Magnetization steps of spins 5/2 on an elongated triangular pyramid

All 7 sites have spin s = 5/2. H = Σ J Sᵢ·Sⱼ over 12 bonds:
J = 1 on 1–2, 1–3, 1–4, 1–7, 2–3, 2–5, 2–7, 3–6, 3–7, 4–5, 4–6, 5–6
Bound the lowest energy E(S) of each total spin. With M the total Sᶻ, which M are provably the ground state's in H − hM?

Bounds on E(S) are rounded outwards (lower ones down, upper ones up), and the largest ε is rounded up. Gaps, steps and percentages come from the printed numbers.

The polarized state has E(35/2) = 12×6.25 = 75. A magnon Σ uᵢS⁻ᵢ lowers this by ε if εuᵢ = Σⱼ J sⱼ(uᵢ − uⱼ). Here Σⱼ J sⱼ is 10 on {1,2,3} and 7.5 on {4,5,6,7}, which leads to ε(ε² − 15ε + 175/4)(ε² − (45/2)ε + 475/4)² = 0. The largest ε is the top root of ε² − (45/2)ε + 475/4, just under 14.0451 (2-fold). With each spin split into 2s spins 1/2, magnons are bosons whose hard cores and SᶻSᶻ repulsion (J > 0) only raise the energy, so E(35/2 − k) ≥ 75 − 14.0451k, and ε is the saturation field.

For S = 5/2, split H − 1.5M into solvable pieces, whose minima add up to a lower bound. S(A) sums the spins on the sites A, and a ⊗ b → c gives the sizes of two spins and of their sum. M′ is a piece's own M:
  S₁·S₄ is least at 5/2 ⊗ 5/2 → 0: −8.75; likewise S₂·S₅ and S₃·S₆
  0.5 S(4,5,6)² − 1.5M′ is least at spin 1/2: 0.5×0.75 − 1.5×(1/2) = −0.375
  0.5 S(1,2,3,7)² − 1.5M′ is least at spin 1: 0.5×2 − 1.5×1 = −0.5
The pieces' fields total 1.5 on every site. Subtract the squares' s(s+1) terms, 30.625. The sum is −3×8.75 − 0.375 − 0.5 − 30.625 = −57.75, so at M = S, E(S) ≥ −57.75 + 1.5S.

A moment bound minimizes ⟨H⟩ requiring only ⟨O†O⟩ ≥ 0 for spin polynomials O of a given degree (at degree 3, scalars and vectors on connected sites), and that S² acts as S(S+1) in the moments used. From degree 2 it also uses two facts about a sector's lowest state: ⟨[H, Sᵢ·Sⱼ×Sₖ]⟩ = 0, and ⟨[O, [H, O]]⟩ ≥ 0 for O = Σ c Sᵢ·Sⱼ. At S = 5/2 the sizes are 6 (<0.1 s), 56 (<0.1 s) and 286 (0.2 s) moments. Certified bounds on E(S), with the pieces retuned for each S:
S | multiplets | magnons ≥ | pieces ≥ | degree 1 ≥ | degree 2 ≥ | degree 3 ≥ | trial ≤
33/2 | 6 | 60.95 | 60.00 | 49.31 | 60.74 | 60.95 | 60.96
31/2 | 21 | 46.90 | 46.00 | 36.35 | 47.37 | 47.65 | 47.78
29/2 | 56 | 32.86 | 33.00 | 24.25 | 34.87 | 35.25 | 35.42
27/2 | 126 | 18.81 | 21.50 | 13.01 | 23.24 | 23.73 | 23.96
25/2 | 252 | 4.77 | 10.50 | 2.62 | 12.47 | 13.05 | 13.32
23/2 | 455 | −9.28 | 0.00 | −6.92 | 2.56 | 3.23 | 3.51
21/2 | 750 | −23.32 | −9.00 | −15.61 | −6.49 | −5.76 | −5.44
19/2 | 1140 | −37.37 | −17.50 | −23.46 | −14.68 | −13.91 | −13.57
17/2 | 1610 | −51.41 | −25.50 | −30.46 | −22.01 | −21.23 | −20.88
15/2 | 2121 | −65.46 | −32.00 | −36.61 | −28.49 | −27.72 | −27.35
13/2 | 2604 | −79.50 | −38.00 | −41.92 | −34.11 | −33.38 | −33.00
11/2 | 2975 | −93.55 | −43.50 | −46.38 | −38.88 | −38.20 | −37.85
9/2 | 3150 | −107.59 | −47.50 | −50.00 | −42.79 | −42.17 | −41.84
7/2 | 3060 | −121.64 | −51.00 | −52.77 | −45.86 | −45.28 | −44.99
5/2 | 2666 | −135.68 | −54.00 | −54.69 | −48.04 | −47.46 | −47.38
3/2 | 1974 | −149.73 | −55.50 | −55.76 | −49.04 | −48.38 | −48.08
1/2 | 1050 | −163.77 | −56.50 | −55.94 | −49.13 | −48.41 | −48.13

Relative to the spectrum's width, about 75 + 48.13 = 123.13, the worst gaps to the trial energies are 94% for magnons (at S = 1/2), 6.8% for pieces (at S = 1/2), 9.5% for degree 1 (at S = 33/2), 0.93% for degree 2 (at S = 15/2) and 0.31% for degree 3 (at S = 13/2).

M = S is lowest wherever its trial energy − hS is below the lower bound − hS′ of every other spin S′. That proves these steps below saturation:
  M = 3/2 between h = −48.08 + 48.41 = 0.33 and −47.46 + 48.08 = 0.62
  M = 5/2 between h = −47.38 + 48.38 = 1 and −45.28 + 47.38 = 2.1
  M = 7/2 between h = −44.99 + 47.46 = 2.47 and −42.17 + 44.99 = 2.82
  M = 9/2 between h = −41.84 + 45.28 = 3.44 and −38.2 + 41.84 = 3.64
  M = 11/2 between h = −37.85 + 42.17 = 4.32 and −33.38 + 37.85 = 4.47
  M = 13/2 between h = −33 + 38.2 = 5.2 and −27.72 + 33 = 5.28
  M = 15/2 between h = −27.35 + 33.38 = 6.03 and −21.23 + 27.35 = 6.12
  M = 17/2 between h = −20.88 + 27.72 = 6.84 and −13.91 + 20.88 = 6.97
  M = 19/2 between h = −13.57 + 21.23 = 7.66 and −5.76 + 13.57 = 7.81
  M = 21/2 between h = −5.44 + 13.91 = 8.47 and 3.23 + 5.44 = 8.67
  M = 23/2 between h = 3.51 + 5.76 = 9.27 and 13.05 − 3.51 = 9.54
  M = 25/2 between h = 13.32 − 3.23 = 10.09 and 23.73 − 13.32 = 10.41
  M = 27/2 between h = 23.96 − 13.05 = 10.91 and 35.25 − 23.96 = 11.29
  M = 29/2 between h = 35.42 − 23.73 = 11.69 and 47.65 − 35.42 = 12.23
  M = 31/2 between h = 47.78 − 35.25 = 12.53 and 60.95 − 47.78 = 13.17
  M = 33/2 between h = 60.96 − 47.65 = 13.31 and 75 − 60.96 = 14.04
The widest of these, at 1/7 of the full M, spans 7.8% of the saturation field. The table leaves M = 1/2 undecided.